When does the tail 1/r³ + 4/r⁴ outside a hard core first bind in two dimensions, |m| = 1? Pointwise and averaged bounds

Take H = −∇² − g v(r) (ħ = 1, mass ½) in the continuum in two dimensions, with v(r) = 1/r³ + 4/r⁴ outside a hard core at r = 1, where the wavefunction vanishes. Bound states with |m| = 1 appear at g = g₁, g₂, …. Write the radial function at zero energy as f/r, and bound g₁ by iterating from f₀ = 1 − 1/r². Compare the start 1 − 1/r⁴, and the case of |m| = 2.

Bounds are rounded outwards (lower ones down, upper ones up), and Temple's parameter ρ is rounded down. Errors and gaps come from the printed numbers.

Let h = Gf be the bounded solution of −h″ + h′/r = v f with h(1) = 0. G has a positive kernel and eigenvalues 1/gⱼ, so g₁ lies between the extremes of f/Gf for any positive f (Collatz–Wielandt). Put fₙ₊₁ = Gfₙ.

v f₀ = 1/r³ + 4/r⁴ − 1/r⁵ − 4/r⁶
f₁ = 3/5 − 1/(3r) − 1/(2r²) + 1/(15r³) + 1/(6r⁴)
f₀/f₁ has its minimum 1/(3/5) = 5/3 ≈ 1.6667 at r = ∞, and has its maximum, from the slopes, 2/(7/15) = 30/7 ≈ 4.2857 at r = 1. Indeed f₀ − (5/3)f₁ = z(1 − z)(10 + 7z + 5z²)/18 ≥ 0, with z = 1/r.
v f₁ = 3/(5r³) + 31/(15r⁴) − 11/(6r⁵) − 29/(15r⁶) + 13/(30r⁷) + 2/(3r⁸)
f₂ = 3551/12600 − 1/(5r) − 31/(120r²) + 11/(90r³) + 29/(360r⁴) − 13/(1050r⁵) − 1/(72r⁶)
f₁/f₂ has its minimum (3/5)/(3551/12600) = 7560/3551 ≈ 2.1290 at r = ∞, and has its maximum, from the slopes, (7/15)/(109/630) = 294/109 ≈ 2.6972 at r = 1. Indeed f₁ − (7560/3551)f₂ = z(1 − z)(9850 + 15175z − 5443z² − 5958z³ − 3150z⁴)/106530 ≥ 0, with z = 1/r.
v f₂ = 3551/(12600r³) + 2921/(3150r⁴) − 127/(120r⁵) − 41/(45r⁶) + 41/(72r⁷) + 488/(1575r⁸) − 799/(12600r⁹) − 1/(18r¹⁰)
f₃ = 388517/3175200 − 3551/(37800r) − 2921/(25200r²) + 127/(1800r³) + 41/(1080r⁴) − 41/(2520r⁵) − 61/(9450r⁶) + 799/(793800r⁷) + 1/(1440r⁸)
f₂/f₃ has its minimum (3551/12600)/(388517/3175200) = 894852/388517 ≈ 2.3033 at r = ∞, and has its maximum, from the slopes, (109/630)/(7907/113400) = 19620/7907 ≈ 2.4813 at r = 1. Then f₄ is found in the same way, but not written out.

G is symmetric, so aᵢ₊ⱼ = ∫₁^∞ v fᵢ fⱼ dr/r depends only on i + j, and each aₖ/aₖ₊₁ is a Rayleigh quotient above g₁.
a₀ = 1/3 + 1 − 2/5 − 4/3 + 1/7 + 1/2 = 17/70 ≈ 0.2428571
a₁ = 1/5 + 31/60 − 73/150 − 2/3 + 34/105 + 13/40 − 13/270 − 1/15 = 3679/37800 ≈ 0.09732804, a₀/a₁ = 9180/3679 ≈ 2.495243
a₂ = 83221/2079000 ≈ 0.04002934, a₁/a₂ = 202345/83221 ≈ 2.431418
a₃ = 2173219/130977000 ≈ 0.01659237, a₂/a₃ = 5242923/2173219 ≈ 2.412515
a₄ ≈ 0.006894543, a₃/a₄ ≈ 2.406595

Temple's inequality needs a number ρ ≤ g₂. Here Tr G = ∫₁^∞ r v (1 − 1/r²) dr/2 = 5/6 ≈ 0.83333, so g₁ ≤ a₁/a₂ ≤ 2.432 gives g₂ ≥ 1/(5/6 − 1/2.432) ≥ 2.36, which is no use, being below g₁. Likewise Tr G² = 1/5 = 0.2 gives g₂ ≥ 5.68. With ρ = 5.68, g₁ ≥ (ρaₖ₊₁ − aₖ)/(ρaₖ₊₂ − aₖ₊₁) if the numerator is positive, and k = 0 gives about 0.309966/0.130039. The row for fₙ gives the extremes of fₙ₋₁/fₙ, and then Temple's lower and Rayleigh's upper bound from the unrounded moments up to a₂ₙ, each pair with its relative gap.

iterate | least ratio | greatest | gap/g₁ | Temple | Rayleigh | gap/g₁
f₁ | 1.66 | 4.29 | 109% | 2.383 | 2.432 | 2.0%
f₂ | 2.12 | 2.70 | 24% | 2.4022 | 2.4066 | 0.18%
f₃ | 2.30 | 2.482 | 7.6% | 2.40362 | 2.40408 | 0.019%
f₄ | 2.368 | 2.428 | 2.5% | 2.403762 | 2.403811 | 0.0020%

A validated node count gives 2.4037785 < g₁ < 2.4037786, and g₂ ≈ 7.323. Measured from the middle of that interval, the last step divided the least ratio's error by 2.9 and Rayleigh's by 9.3. Knowing g₂ ≥ 7.32 would raise Temple's bound at f₂ to 2.403695, and cut its error from 0.066% to 0.0035%.

Starting instead from f₀ = 1 − 1/r⁴:
v f₀ = 1/r³ + 4/r⁴ − 1/r⁷ − 4/r⁸
f₁ = 101/140 − 1/(3r) − 1/(2r²) + 1/(35r⁵) + 1/(12r⁶)
f₀/f₁ has its minimum 1/(101/140) = 140/101 ≈ 1.3861 at r = ∞, and has its maximum, from the slopes, 4/(29/42) = 168/29 ≈ 5.7931 at r = 1. Indeed f₀ − (140/101)f₁ = z(1 − z)(140 + 350z + 350z² + 47z³ + 35z⁴)/303 ≥ 0, with z = 1/r.
v f₁ = 101/(140r³) + 268/(105r⁴) − 11/(6r⁵) − 2/r⁶ + 1/(35r⁸) + 83/(420r⁹) + 1/(3r¹⁰)
f₂ = 1915/5292 − 101/(420r) − 67/(210r²) + 11/(90r³) + 1/(12r⁴) − 1/(1680r⁶) − 83/(26460r⁷) − 1/(240r⁸)
f₁/f₂ has its minimum (101/140)/(1915/5292) = 19089/9575 ≈ 1.9936 at r = ∞, and has its maximum, from the slopes, (29/42)/(359/1512) = 1044/359 ≈ 2.9081 at r = 1. Indeed f₁ − (19089/9575)f₂ = z(1 − z)(2349956 + 4538660z + 619052z² − 2053408z³ − 1593808z⁴ − 234219z⁵ − 133623z⁶)/16086000 ≥ 0, with z = 1/r.
a₀ = 1/3 + 1 − 2/7 − 1 + 1/11 + 1/3 = 109/231 ≈ 0.4718615
a₁ = 122207/687960 ≈ 0.1776368, a₀/a₁ = 3570840/1344277 ≈ 2.656328
a₂ ≈ 0.07169166, a₁/a₂ ≈ 2.477789
So a₁/a₂ gives g₁ ≤ 2.478, an error of 3.1% instead of 1.2%, and f₁/f₂ lies between 1.99 and 2.91, a gap of 38% instead of 24%.

For |m| = 2, the radial function is f/r², −h″ + 3h′/r = v f with h(1) = 0, and aᵢ₊ⱼ = ∫₁^∞ v fᵢ fⱼ dr/r³. From f₀ = 1 − 1/r²:
v f₀ = 1/r³ + 4/r⁴ − 1/r⁵ − 4/r⁶
f₁ = 101/280 − 1/(5r) − 1/(3r²) + 1/(21r³) + 1/(8r⁴)
f₀/f₁ has its minimum 1/(101/280) = 280/101 ≈ 2.7723 at r = ∞, and has its maximum, from the slopes, 2/(47/210) = 420/47 ≈ 8.9362 at r = 1. Indeed f₀ − (280/101)f₁ = z(1 − z)(168 + 145z + 105z²)/303 ≥ 0, with z = 1/r.
v f₁ = 101/(280r³) + 87/(70r⁴) − 17/(15r⁵) − 9/(7r⁶) + 53/(168r⁷) + 1/(2r⁸)
f₂ = 14653/151200 − 101/(1400r) − 29/(280r²) + 17/(315r³) + 9/(224r⁴) − 53/(7560r⁵) − 1/(120r⁶)
f₁/f₂ has its minimum (101/280)/(14653/151200) = 54540/14653 ≈ 3.7221 at r = ∞, and has its maximum, from the slopes, (47/210)/(1577/37800) = 8460/1577 ≈ 5.3646 at r = 1. Indeed f₁ − (54540/14653)f₂ = z(1 − z)(42171 + 74278z − 20040z² − 35148z³ − 19089z⁴)/615426 ≥ 0, with z = 1/r.
a₀ = 1/5 + 2/3 − 2/7 − 1 + 1/9 + 2/5 = 29/315 ≈ 0.09206349
a₁ = 101/1400 + 29/140 − 251/1176 − 177/560 + 1217/7560 + 5/28 − 53/1848 − 1/24 = 110503/5821200 ≈ 0.01898286, a₀/a₁ = 535920/110503 ≈ 4.849823
a₂ ≈ 0.0040557322, a₁/a₂ = 43096170/9207599 ≈ 4.680500
a₃ ≈ 0.00087756082, a₂/a₃ ≈ 4.621597
a₄ ≈ 0.00019079291, a₃/a₄ ≈ 4.599546
Tr G² = 377/6300 ≈ 0.059841 and g₁ ≤ a₁/a₂ ≤ 4.681 allow ρ = 8.39. Temple's quotient at f₂ is about 0.00330700/0.000723192, so the moments give 4.572 ≤ g₁ ≤ 4.600, while f₁/f₂ lies between 3.72 and 5.37. These gaps are 0.61% and 36% of the node count's g₁ ≈ 4.585.